A sum of squares for eight Pauli strings on four qubits

Each site has a spin ½ with Pauli matrices X, Y, Z, and a string is a product of these. Enclose the lowest eigenvalue E₀ of
  (a) H = −X₂ + Z₁X₃ − Z₁X₄ + Z₁Z₄ + Z₂Y₃ − X₃X₄ − Y₃X₄ − Y₁X₂Y₄
  (b) H = −X₂ − Z₁X₃ + 2Z₁X₄ + 3Z₁Z₄ + 2Z₂Y₃ − 2X₃X₄ − Y₃X₄ + 2Y₁X₂Y₄

Bounds are rounded outwards (lower ones down, upper ones up). Unless stated otherwise, percentages come from the rounded numbers as printed.

(a) Giving each term its own lowest eigenvalue, E₀ ≥ −8. The aim is to write the energy as a constant plus squares A†A, whose means cannot be negative. In A†A, two strings with real coefficients leave a cross term only if they commute, and a relative factor i reverses that. Take
  A₁ = 3 + Z₁X₃ − 5Z₁X₄ − X₃X₄ − Y₃X₄ + 4iY₄ − iZ₁Y₃Y₄ + 2Z₁Y₃
    A₁†A₁ = 58 + 16Z₁X₃ − 36Z₁X₄ − 16X₃X₄ − 26Y₃X₄ + 14Z₁Y₃ + 2Z₃Y₄ + 38Z₁Z₄ − 2Y₃Z₄ + 8X₃Z₄
  A₂ = 8 + 3Z₁X₃ + 3Z₂Y₃ − 3X₃X₄ − 2Y₃X₄ − 5Y₁X₂Y₄ − 2Z₁Y₃ − X₃Z₄
    A₂² = 125 + 48Z₁X₃ + 48Z₂Y₃ − 48X₃X₄ − 32Y₃X₄ − 80Y₁X₂Y₄ − 32Z₁Y₃ − 16X₃Z₄ − 10Z₁X₄ − 6Z₁Z₄ − 12Z₂X₄ − 12Z₁Z₂ − 4Z₃Y₄
  A₃ = Z₁ + X₄ + 8Z₂ + 3Y₃ − 7iY₂
    A₃†A₃ = 124 + 2Z₁X₄ + 16Z₁Z₂ + 6Z₁Y₃ + 16Z₂X₄ + 6Y₃X₄ + 48Z₂Y₃ − 112X₂
Let W = 6A₁†A₁ + 3A₂² + 2A₃†A₃, and compare it with the energy term by term:
operator | coefficient in W | in 240H
X₂ | 2·(−112) = −224 | −240
Z₁X₃ | 6·16 + 3·48 = 240 | 240
Z₁X₄ | 6·(−36) + 3·(−10) + 2·2 = −242 | −240
Z₁Z₄ | 6·38 + 3·(−6) = 210 | 240
Z₂Y₃ | 3·48 + 2·48 = 240 | 240
X₃X₄ | 6·(−16) + 3·(−48) = −240 | −240
Y₃X₄ | 6·(−26) + 3·(−32) + 2·6 = −240 | −240
Y₁X₂Y₄ | 3·(−80) = −240 | −240
Z₁Y₃ | 6·14 + 3·(−32) + 2·6 = 0 | 0
Z₃Y₄ | 6·2 + 3·(−4) = 0 | 0
Y₃Z₄ | 6·(−2) = −12 | 0
X₃Z₄ | 6·8 + 3·(−16) = 0 | 0
Z₂X₄ | 3·(−12) + 2·16 = −4 | 0
Z₁Z₂ | 3·(−12) + 2·16 = −4 | 0
1 | 6·58 + 3·125 + 2·124 = 971 | 0
So 240H = W − 971 − 16X₂ + 2Z₁X₄ + 30Z₁Z₄ + 12Y₃Z₄ + 4Z₂X₄ + 4Z₁Z₂. As ⟨W⟩ ≥ 0 and no string's mean exceeds 1 in size, E₀ ≥ (−971 − 16 − 2 − 30 − 12 − 4 − 4)/240 = −1039/240 ≥ −4.3292.

For an upper bound, take these blocks side by side (unnormalized, with Z = 1 on ↑):
  (3 + i)|↑↑↓⟩ − 3i|↑↓↓⟩ + 5|↓↑↑⟩ + (−2 − i)|↓↑↓⟩ + (2 − 5i)|↓↓↑⟩ + 2i|↓↓↓⟩ on sites 1, 3 and 4, with ⟨Y₃⟩ = −38/41, ⟨Y₁Y₄⟩ = 30/41, ⟨Z₁X₃⟩ = −11/41, ⟨Z₁X₄⟩ = 20/41, ⟨Z₁Z₄⟩ = −32/41, ⟨X₃X₄⟩ = 1/41, ⟨Y₃X₄⟩ = 22/41
  5|↑⟩ + 3|↓⟩ on site 2, with ⟨X₂⟩ = 15/17, ⟨Z₂⟩ = 8/17
A term's mean is the product of its parts' means in the blocks. This gives ⟨H⟩ = −15/17 − 11/41 − 20/41 − 32/41 + (8/17)·(−38/41) − 1/41 − 22/41 − (30/41)·(15/17) = −2831/697 ≤ −4.0616.

Hence −4.3292 ≤ E₀ ≤ −4.0616, a gap of 6.6% of the trial energy's depth below the spectrum's mean (at 0). Numerically (uncertified) E₀ ≈ −4.1360, so the lower bound has 72% of the slack. Of the unrounded lower bound's slack in the ground state, in shares rounded to add up, the squares in turn hold 16%, 20%, 3%, and the leftover terms 61%.

(b) Term by term, E₀ ≥ −14. Take
  A₁ = 6 + 3Z₂Y₃ − 2X₃X₄ + 5Y₁X₂Y₄ + 2Z₁Y₃ + X₃Z₄
    A₁² = 79 + 36Z₂Y₃ − 24X₃X₄ + 60Y₁X₂Y₄ + 24Z₁Y₃ + 12X₃Z₄ + 12Z₁Z₂
  A₂ = 7Y₁X₂Y₄ + 2iY₁X₂X₃Z₄ + 2iY₁X₂Y₃Z₄ − iX₁X₂X₃Y₄ − 6X₁X₂X₄ + 4X₁X₂Z₄
    A₂†A₂ = 110 − 36X₃X₄ − 28Y₃X₄ − 30Z₁X₃ + 84Z₁Z₄ + 60Z₁X₄ − 16Z₁Y₃ − 12X₃Z₄
  A₃ = 2Z₁ − 6Z₂ − 4Y₃ + 5iY₂
    A₃†A₃ = 81 − 24Z₁Z₂ − 16Z₁Y₃ + 48Z₂Y₃ − 60X₂
Let W = 2A₁² + 2A₂†A₂ + A₃†A₃:
operator | in W | in 60H
X₂ | −60 | −60
Z₁X₃ | 2·(−30) = −60 | −60
Z₁X₄ | 2·60 = 120 | 120
Z₁Z₄ | 2·84 = 168 | 180
Z₂Y₃ | 2·36 + 48 = 120 | 120
X₃X₄ | 2·(−24) + 2·(−36) = −120 | −120
Y₃X₄ | 2·(−28) = −56 | −60
Y₁X₂Y₄ | 2·60 = 120 | 120
Z₁Y₃ | 2·24 + 2·(−16) − 16 = 0 | 0
X₃Z₄ | 2·12 + 2·(−12) = 0 | 0
Z₁Z₂ | 2·12 − 24 = 0 | 0
1 | 2·79 + 2·110 + 81 = 459 | 0
So 60H = W − 459 + 12Z₁Z₄ − 4Y₃X₄. Thus E₀ ≥ (−459 − 12 − 4)/60 = −95/12 ≥ −7.9167.

For an upper bound, take these blocks side by side:
  (1 − i)|↑↑↑⟩ − 5|↑↑↓⟩ + (−1 + i)|↑↓↑⟩ − 5i|↑↓↓⟩ + 6|↓↑↑⟩ + (2 + i)|↓↑↓⟩ + 6i|↓↓↑⟩ + (1 + 2i)|↓↓↓⟩ on sites 1, 3 and 4, with ⟨Y₃⟩ = 16/17, ⟨Y₁Y₄⟩ = −31/34, ⟨Z₁X₃⟩ = −3/34, ⟨Z₁X₄⟩ = −1/2, ⟨Z₁Z₄⟩ = −27/34, ⟨X₃X₄⟩ = 11/34, ⟨Y₃X₄⟩ = 7/34
  |↑⟩ + 2|↓⟩ on site 2, with ⟨X₂⟩ = 4/5, ⟨Z₂⟩ = −3/5
This gives ⟨H⟩ = −4/5 + 3/34 + 2·(−1/2) + 3·(−27/34) + 2·(−3/5)·(16/17) − 2·(11/34) − 7/34 + 2·(−31/34)·(4/5) = −1281/170 ≤ −7.5352.

Hence −7.9167 ≤ E₀ ≤ −7.5352, a gap of 5.1% of the trial energy's depth below the spectrum's mean (at 0). Numerically E₀ ≈ −7.6211, so the lower bound has 77% of the slack. The squares hold 26%, 27%, 18%, and the leftover terms 29%.